Free energy of the lattice gas with at most three particles to a bond on the square lattice with second neighbours

The infinite square lattice with second neighbours has a site at each integer (x,y). Sites that differ by (1,0) or (0,1) share a bond of type 1, and those that differ by (1,−1) or (1,1) share a bond of type 2. Each site holds n = 0 to 3 particles, and cᵢⱼ is 1 if nᵢ + nⱼ > 3 and otherwise 0. The Boltzmann weight has a factor (1 − cᵢⱼ) for each bond of type 1, (1/8)^cᵢⱼ for each bond of type 2 and (2/3)^nᵢ for each site. Bound κ = lim Z^(1/N), where Z sums these weights on a rectangle of N sites with free boundaries. The free energy per site is −kT ln κ.

Bounds are rounded outwards (lower ones down, upper ones up), and the gaps between them come from the printed numbers.

Let λₙ and μₙ be the growth factors of Z per row on an open strip and on a cylinder, with rows of n sites. Building Z column by column instead uses a matrix S that is symmetric, because the weights are mirror symmetric. Rayleigh's principle for S, with half of a strip as trial vector, gives κ^(n−m) ≥ λₙ/λₘ for odd m < n, and tr Sⁿ gives κⁿ ≤ μₙ for even n (Calkin–Wilf).

Each growth factor is the top eigenvalue of a transfer matrix T. Rows equivalent under spatial symmetry form one class. Entry (i, j) sums the weights of all rows of class j that can follow one of class i. Rows that are forbidden, or that nothing can follow, are left out.

Strip of 1, on 0, 1, 2, 3: 27T = [27 18 12 8; 27 18 12 0; 27 18 0 0; 27 0 0 0] maps (44, 41, 34, 21) to (2502, 2334, 1926, 1188), so 1188/21 ≤ 27λ₁ ≤ 2334/41. Numerically, λ₁ ≈ 2.1053.
Strip of 2, on 00, 01, 02, 03, 11, 12: 108T = [108 144 96 64 48 64; 108 144 96 4 48 64; 108 144 6 4 48 4; 108 9 6 4 0 0; 108 144 96 0 48 64; 108 144 6 0 48 4] maps (24, 23, 17, 7, 23, 17) to (10176, 9756, 7206, 2929, 9728, 7178), so 2929/7 ≤ 108λ₂ ≤ 9756/23. Numerically, λ₂ ≈ 3.9230.
Cylinder of 2, joined both ways round, on 00, 01, 02, 03, 11, 12: 864T = [864 1152 768 512 384 512; 864 1152 768 4 384 512; 864 1152 6 4 384 4; 864 9 6 4 0 0; 864 1152 768 0 384 512; 864 1152 6 0 384 4] maps (23, 22, 16, 6, 22, 16) to (77216, 74168, 53848, 20190, 74144, 53824), so 77216/23 ≤ 864μ₂ ≤ 74168/22. Numerically, μ₂ ≈ 3.8953.
Cylinder of 3, on 000, 001, 002, 003, 011, 012, 111, 112: 1296T = [1296 2592 1728 1152 1728 2304 384 768; 1296 2592 1728 96 1728 2304 384 768; 1296 2592 144 96 1728 192 384 64; 1296 216 144 96 9 12 0 0; 1296 2592 1728 6 1728 2304 384 768; 1296 2592 144 6 1728 192 384 64; 1296 2592 1728 0 1728 2304 384 768; 1296 2592 144 0 1728 192 384 64] maps (51, 50, 34, 9, 50, 34, 50, 34) to (474864, 465360, 315760, 83514, 464550, 314950, 464496, 314896), so 314896/34 ≤ 1296μ₃ ≤ 474864/51. Numerically, μ₃ ≈ 7.1713.

Each eigenvalue lies between a Rayleigh quotient and the largest ratio (Tv)ᵢ/vᵢ of a positive vector (Collatz–Wielandt), and what follows uses those enclosures unrounded, or the exact values. The table takes the best m, and gives the least gap so far in ln κ over the estimated entropy, Δ ≈ 0.890 per site. The time at n = 5 includes finding μ₅.
n | m | κ ≥ | κ ≤ | gap/Δ | time
2 | 1 | 1.8634 | 1.9737 | 6.5% | <0.01 s
3 | 1 | 1.9035 | – | 4.1% | <0.01 s
4 | 3 | 1.9301 | 1.9348 | 0.27% | <0.01 s
5 | 3 | 1.9323 | – | 0.15% | 0.01 s
6 | 5 | 1.93340 | 1.93374 | 0.020% | 0.05 s
7 | 5 | 1.93358 | – | 0.0093% | 0.06 s
8 | 7 | 1.933655 | 1.933683 | 0.0016% | 2 s
9 | 7 | 1.933671 | – | 0.00070% | 2 s

Parity matters here: λ₃/λ₂ = 1.945 exceeds κ and μ₃^(1/3) = 1.9284 is below κ. The trial vector may also weight the states 0, 1, 2, 3 along each side of the strip: (4, 4, 3, 1) lifts √(λ₃/λ₁) from 1.90356 to 1.93300, and (3, 3, 2, 1) lifts √(λ₅/λ₃) from 1.932367 to 1.933666.

Altogether 1.933671 ≤ κ ≤ 1.933683, so 0.6594202 ≤ ln κ ≤ 0.6594265. With all weights raised to the powers 1 ∓ 0.01, μ₈ gives κ ≤ 1.938148 and κ ≤ 1.929244. As ln κ is convex in that power, chords to κ ≥ 1.933671 bound its slope, the mean log weight per site: −0.2313 ≤ ⟨ln w⟩ ≤ −0.2292. So the entropy has 0.8886 ≤ ln κ − ⟨ln w⟩ ≤ 0.8908.